The hyperfine ground state of an organic triplet with 11 nuclei

A spin 1, S₁, has H = Σ A S₁·I (model values, MHz) with 2 × ¹H (I = 1/2, A = 24), 1 × ¹H (I = 1/2, A = 8), 4 × ¹H (I = 1/2, A = 6), 2 × ¹⁴N (I = 1, A = 5) and 2 × ¹H (I = 1/2, A = −15). Bound the lowest energy E₀.

Bounds are rounded outwards (lower ones down, upper ones up), term by term in the sums for δ. Errors come from the printed bounds.

E₀ is at least the sum of the minima of H's parts, and for spins a ≤ b a dot product lies between −a(b+1) and ab. Nucleus by nucleus, E₀ ≥ −2×24×(1/2)×(1 + 1) − 8×(1/2)×(1 + 1) − 4×6×(1/2)×(1 + 1) − 2×5×1×(1 + 1) − 2×15×1×(1/2) = −115.

Call the groups' total spins S₂ to S₆. A star of bonds has no sign problem, so by Perron–Frobenius the ground state has each at its largest size, K = 2×1/2 = 1 for S₂, 1/2 for S₃, 4×1/2 = 2 for S₄, 2×1 = 2 for S₅ and 2×1/2 = 1 for S₆. Lieb–Mattis gives its total spin, S = |1 + 1/2 + 2 + 2 − 1 − 1| = 7/2. The collinear state gives E₀ ≤ −1×(24×1 + 8×1/2 + 6×2 + 5×2 + 15×1) = −65, and group by group E₀ ≥ −24×1×(1 + 1) − 8×(1/2)×(1 + 1) − 6×1×(2 + 1) − 5×1×(2 + 1) − 15×1×1 = −104.

Slice the couplings into nested layers, each with one coupling to a sum of spins S(…):
  16 S₁·S₂ ≥ −16×1×(1 + 1) = −32
  2 S₁·S(2,3) ≥ −2×1×(3/2 + 1) = −5
  S₁·S(2,3,4) ≥ −1×1×(7/2 + 1) = −4.5
  5 S₁·S(2,3,4,5) ≥ −5×1×(11/2 + 1) = −32.5
  −15 S₁·S₆ ≥ −15×1×1 = −15
So E₀ ≥ −89.

The negative couplings give at least −15, and the positive ones can be treated better. Split S₁ into 2 spins 1/2, and minimize each alone. For spin 1/2 and A > 0 the ground state has every group up and the central spin down, mixed with single flip-flops. Its energy is −ΣAK/2 − δ, where the secular equation reads δ = Σ A²K/(2ΣAK + 2δ − A). Here 2ΣAK = 100 and A²K = 24²×1 = 576, 8²×1/2 = 32, 6²×2 = 72, 5²×2 = 50. The right side falls with δ, so upper and lower bounds alternate, starting from half the largest A:
  δ ≤ 12 gives δ ≥ 576/100 + 32/116 + 72/118 + 50/119 ≥ 5.76 + 0.275 + 0.61 + 0.42 = 7.065
  δ ≥ 7.065 gives δ ≤ 576/90.13 + 32/106.13 + 72/108.13 + 50/109.13 ≤ 6.391 + 0.302 + 0.666 + 0.459 = 7.818
  δ ≤ 7.818 gives δ ≥ 576/91.636 + 32/107.636 + 72/109.636 + 50/110.636 ≥ 6.2857 + 0.2972 + 0.6567 + 0.4519 = 7.6915
  δ ≥ 7.6915 gives δ ≤ 576/91.383 + 32/107.383 + 72/109.383 + 50/110.383 ≤ 6.3032 + 0.298 + 0.6583 + 0.453 = 7.7125
So E₀ ≥ −15 − 2×(100/4 + 7.7125) = −80.425.

From above, couple spins of sizes a and b to c (a ⊗ b → c), step by step. In a coupled state Sᵢ acts as gᵢS(X) (projection theorem), with g = 1 at first. Joining X to Y adds the energy G times the product S(X)·S(Y), where G = Σ A gᵢgⱼ over the bonds between them:
  Align S(1,6) to 2: g = 1/2, inner bonds −15×1 = −15.
  Align S(3,4,5) to 9/2: g = 1/9 for spin 1/2 and 4/9 for spin 2.
  S(1,6) with S₂, 2 ⊗ 1 → 1: product (2 − 6 − 2)/2 = −3, G = 24×(1/2) = 12, energy −36; g scales by (6 − 3)/2 = 3/2 and −1/2.
  S(1,2,6) with S(3,4,5), 1 ⊗ 9/2 → 7/2: product (15.75 − 2 − 24.75)/2 = −5.5, G = 8×(1/9)×(3/4) + 6×(4/9)×(3/4) + 5×(4/9)×(3/4) = 13/3, energy −143/6.
So E₀ ≤ −15 − 36 − 143/6 = −449/6, with S = 7/2.

Diagonalizing 87 states certifies −78.313 ≤ E₀ ≤ −78.312 MHz. Measured from the upper end, and relative to the 13.312 that it gains below the collinear state, the errors are 276% for nuclei, 193% for groups, 80% for layers, 16% for δ and 26% for the coupled state. At total Sᶻ = 7/2, ⟨Sᶻ⟩ ≈ −0.700 for S₁, 0.734 for S₂, 0.454 for S₃, 1.873 for S₄, 1.902 for S₅ and −0.763 for S₆.